Bazley's bounds for two electrons on a ring, with truncated Coulomb repulsion

Two spin-polarized electrons on a ring have H = ½(p₁² + p₂²) + V, with V = 3/(0.5 + r) along the chord r, for unit radius. E is the lowest level with total angular momentum 0.

Bounds are rounded outwards (lower ones down, upper ones up). Gaps come from the printed numbers.

Write the state as f(r) times the free state with momenta −1 and 1. On f, H = 1 + K + V, and means ⟨…⟩ have the weight r²(4 − r²)^(1/2) on [0, 2]. Here Krᵏ = ¼k(k + 4) rᵏ − k(k + 1) rᵏ⁻², so Kr² = −6 + 3r² and Kr⁴ = −20r² + 8r⁴. ⟨Krᵏ⟩ = 0 and ⟨r⟩ = μ = (64/15)/π ≈ 1.358122 give ⟨r²⟩ = 2, ⟨r³⟩ = (16/7)μ, ⟨r⁴⟩ = 5, ⟨r⁵⟩ = (128/21)μ, ⟨r⁶⟩ = 14, ⟨r⁷⟩ = (4096/231)μ, ⟨r⁸⟩ = 42 and ⟨r⁹⟩ = (163840/3003)μ.

K has eigenfunctions f₀ = 1, f₁ = 1 − (1/2)r² and f₂ = 1 − (4/3)r² + (1/3)r⁴, at 0, 3 and 8, and ⟨f₁²⟩ = ⟨1 − r² + (1/4)r⁴⟩ = 1 − 2 + 5/4 = 1/4 and ⟨f₂²⟩ = ⟨1 − (8/3)r² + (22/9)r⁴ − (8/9)r⁶ + (1/9)r⁸⟩ = 1 − 16/3 + 110/9 − 112/9 + 14/3 = 1/9. If P projects on the first n, Schwarz's inequality gives Bazley's V ≥ P(PV⁻¹P)⁻¹P. K plus this smaller operator is an n × n matrix with all other levels untouched, so its levels are lower bounds. V⁻¹ = (0.5 + r)/3 needs
⟨f₀|0.5 + r|f₀⟩ = ⟨1/2 + r⟩ = 1/2 + μ
⟨f₀|0.5 + r|f₁⟩ = ⟨1/2 + r − (1/4)r² − (1/2)r³⟩ = 1/2 + μ − 1/2 − (8/7)μ = −(1/7)μ
⟨f₁|0.5 + r|f₁⟩ = ⟨1/2 + r − (1/2)r² − r³ + (1/8)r⁴ + (1/4)r⁵⟩ = 1/8 + (5/21)μ
⟨f₀|0.5 + r|f₂⟩ = ⟨1/2 + r − (2/3)r² − (4/3)r³ + (1/6)r⁴ + (1/3)r⁵⟩ = −(1/63)μ
⟨f₁|0.5 + r|f₂⟩ = ⟨1/2 + r − (11/12)r² − (11/6)r³ + (1/2)r⁴ + r⁵ − (1/12)r⁶ − (1/6)r⁷⟩ = −(5/99)μ
⟨f₂|0.5 + r|f₂⟩ = ⟨1/2 + r − (4/3)r² − (8/3)r³ + (11/9)r⁴ + (22/9)r⁵ − (4/9)r⁶ − (8/9)r⁷ + (1/18)r⁸ + (1/9)r⁹⟩ = 1/18 + (15/143)μ.
Normalized, V⁻¹ ≈ [[0.6194, −0.1293, −0.02156], [−0.1293, 0.5978, −0.1372], [−0.02156, −0.1372, 0.5940]], which is inverted before rounding.
n = 1 gives the level 3/(1/2 + μ) ≈ 1.615 < 3, so E − 1 ≥ 1.614.
For n = 2, inverting and adding K gives [[1.691, 0.366], [0.366, 4.752]], with lowest eigenvalue 3.2215 − √(1.5305² + 0.366²) ≈ 1.648 < 8, so E − 1 ≥ 1.647.
For n = 3, inverting and adding K gives [[1.7044, 0.4044, 0.1552], [0.4044, 4.8623, 0.4447], [0.1552, 0.4447, 9.7917]], with lowest eigenvalue 1.652 < 15, so E − 1 ≥ 1.652.

Rayleigh–Ritz in the same functions gives upper bounds. Here are the bounds on E − 1, with gaps relative to V's shift of this level, about 1.65.
n | lower | upper | gap
1 | 1.614 | 1.711 | 5.9%
2 | 1.6478 | 1.6563 | 0.52%
4 | 1.65343 | 1.65435 | 0.056%
8 | 1.654191 | 1.654259 | 0.0041%
16 | 1.6542532 | 1.6542565 | 0.00020%
32 | 1.65425627 | 1.65425639 | 7.3×10⁻⁶%
Inner projections and Rayleigh–Ritz on 8 powers of r, odd ones included (30 ms), give 1.654256289 ≤ E − 1 ≤ 1.654256387. Altogether 2.654256289 ≤ E ≤ 2.654256387.